10 repelling beads joined by 14 springs

Classical beads a to j move in three dimensions. Each of the springs ab, bc, bd, be, cd, cf, ch, de, dj, ef, eh, fg, fh, hi has the energy r²/2, and each of the 45 pairs of beads adds 1/r², r being their distance. Springs can cross. Enclose the lowest energy E₀.

Bounds are rounded outwards (lower ones down, upper ones up), the best c down, and energies in other dimensions up. Unless stated otherwise, gaps come from the printed bounds.

For any w > 0, 1/r² ≥ m(w) − wr²/2 with m = √(2w), and equality at w = 2/r⁴. Giving each pair a weight w leaves Σ m(w) plus a quadratic form in the positions, with the matrix Ω = L − L(w), where L is the springs' graph Laplacian and L(w) that of the weights. So Ω ⪰ 0 proves E₀ ≥ Σ m(w).

Equal weights. The degrees are 1, 4, 4, 4, 4, 4, 1, 4, 1, 1, and det(λ − L) = λ(λ − 4)(λ² − 4λ + 2)(λ² − 6λ + 4)²(λ² − 8λ + 10). Its lowest nonzero root, 0.58579, must cover the eigenvalue 10w of L(w), so w = 0.05857 (rounded down) and E₀ ≥ 15.40.

Paths. There are 14, 17, 10, 4 pairs at graph distances D = 1, 2, 3, 4. Try w = c/D⁴. By Cauchy–Schwarz a pair's r² is at most D times the sum of r² along a shortest path, so it loads each spring there by c/D³, shared equally among such paths. The loads, divided by c, are
ab dj fg hi: 1 + 3/8 + 3/27 + 2/64 = 1.5174
bc be cd cf ch de ef eh: 1 + (9/4)/8 + 2/27 + 1/64 = 1.3709
bd fh: 1 + 2/8 + 1/27 = 1.287
Loads up to 1 keep Ω ⪰ 0, so c ≈ 0.6590. The unrounded c gives m ≈ 1.1481, 0.2870, 0.1276, 0.0718 and E₀ ≥ 22.51. Testing Ω directly allows c = 0.7294, for 23.68.

Free weights. E is convex in the Gram matrix of the beads, so its minimum in 9 dimensions is easy to find, and its unrounded distances give the best w, here rounded down.
pairs | D | r | w | m | r in 3D
ab dj fg hi | 1 | 1.350 | 0.602 | 1.0973 | 1.35
bc be cd cf ch de ef eh | 1 | 1.340 | 0.62 | 1.1136 | 1.35
bd fh | 1 | 1.242 | 0.841 | 1.2969 | 1.22
ac ae cg ci cj eg ei ej | 2 | 2.575 | 0.0454 | 0.3013 | 2.59
ad bj fi gh | 2 | 2.428 | 0.0575 | 0.3391 | 2.39
bf bh df dh | 2 | 2.164 | 0.0912 | 0.4271 | 2.01–2.36
ce | 2 | 1.315 | 0.668 | 1.1559 | 1.30
af ah bg bi dg di fj hj | 3 | 3.357 | 0.0157 | 0.1772 | 3.10–3.68
aj gi | 3 | 3.281 | 0.0172 | 0.1855 | 3.19
ag ai gj ij | 4 | 4.406 | 0.0053 | 0.1030 | 3.87–5.01
Ω has the diagonal 0.191, 1.046, 0.67, 1.046, 0.67, 1.046, 0.191, 1.046, 0.191, 0.191, and exact elimination finds only the positive pivots 0.191, 0.214, 0.280, 0.313, 0.005, 0.614, 0.003, 0.01, 0.0004. So E₀ ≥ 24.723. Weights of 14 digits (<0.01 s) give 24.734, and with the best of 150 descents in 3D,
24.734 ≤ E₀ ≤ 24.795.

Relative to the upper bound, the gap is 38% with equal weights, 9.2% with paths, 4.5% with the best c and 0.25% with free weights. The relaxed optimum spans 4 dimensions (numerically), with Σx² = 17.9, 6.15, 6.15, 0.865 along its principal axes. The trial has Σx² = 19.0, 11.7, 0.850. Of the gap, from unrounded values, 0.8% is the quadratic form Ω, and the tangents lose 99.2%, led by the rows of bf (35.8%), af (34.9%) and ag (23.5%). The best energies found in 1D (35.811) and in 2D (25.534) obey the same bound.